Two strictly correlated electrons in a double dot

In continuous three-dimensional space, the density ρ is a sum of normalized Gaussians ∝ exp(−a|r − R|²) with centres R on the z axis: weight 1.75 with a = 1 at z = 0 and weight 0.25 with a = 1 at z = 2. At distance d the two electrons repel with 1/d. V is the least mean repulsion of any plan, a joint distribution of their positions with density ρ.

Bounds on V are rounded outwards (lower ones down, upper ones up). Percentages come from the printed numbers.

Let s be the distance from the z axis. Each electron has ⟨z⟩ = 0.25, a variance of 0.938 in z, and ⟨s²⟩ = 1.00. The mean d² is at most 4(0.938 + 1.00), which would need a fixed centre of mass. As 1/d is falling and convex in d², V ≥ 0.359, which misses by 11% of V (in percentages, the best upper bound below stands for V). Independent electrons would repel by 0.728 (uncertified).

Putting them on opposite sides of the axis keeps ρ and maximizes d² = (z − z′)² + (s + s′)², which leaves a transport problem in the half-plane of (z, s). On a mesh, a plan that pairs cells gives an upper bound. A bilinear Kantorovich potential with u(r) + u(r′) ≤ 1/d everywhere gives V ≥ ∫ρu. Both allow for the curvature of 1/d, at most 2/d³, inside the cells, and for the density beyond the mesh.
cells | V ≥ | V ≤ | gap/V | time
18×6 | 0.341 | 0.409 | 17% | 0.2 s
30×10 | 0.3898 | 0.4039 | 3.5% | 0.4 s
48×16 | 0.3986 | 0.4025 | 0.97% | 2 s
72×24 | 0.40059 | 0.40194 | 0.34% | 12 s
108×36 | 0.40119 | 0.40173 | 0.13% | 160 s

Moving the dots, with their shapes fixed (72×24 cells):
centres | V ≥ | V ≤
0, 0.5 | 0.4390 | 0.4407
0, 1 | 0.4286 | 0.4302
0, 3 | 0.3772 | 0.3786

The rest is uncertified, from the finest mesh. For an electron at a given z, the table has the density per unit length, the mean number to its left, its partner's mean position and distance, u on and off the axis, and half the Hartree potential on the axis, which an independent partner would give. Only the potentials' slopes are comparable.
z | per length | number to the left | partner's z | distance | u, s = 0 | u, s = 0.9 | ½v_H
−1 | 0.36 | 0.14 | 0.9 | 2.4 | 0.222 | 0.168 | 0.78
−0.5 | 0.77 | 0.42 | 1.1 | 2.5 | 0.293 | 0.230 | 0.96
0 | 0.99 | 0.88 | 0.8 | 2.6 | 0.348 | 0.263 | 1.05
0.5 | 0.78 | 1.33 | −0.7 | 2.4 | 0.347 | 0.247 | 0.99
1 | 0.42 | 1.63 | −0.7 | 2.4 | 0.263 | 0.195 | 0.84
1.5 | 0.21 | 1.78 | −0.6 | 2.6 | 0.178 | 0.132 | 0.69
2 | 0.16 | 1.87 | −0.4 | 2.8 | 0.103 | 0.071 | 0.58
2.5 | 0.11 | 1.94 | −0.2 | 3.0 | 0.039 | 0.016 | 0.48

The plan has a correlation coefficient of −0.53 along the axis and −0.75 across it. Its mean d² is 6.370, against the limit of 7.75, and d has mean 2.511 and spread 0.25. With 1.63 electrons below z = 1, both lie on one side of it with probability 0.63; the least possible is 0.63, and independence gives 0.70.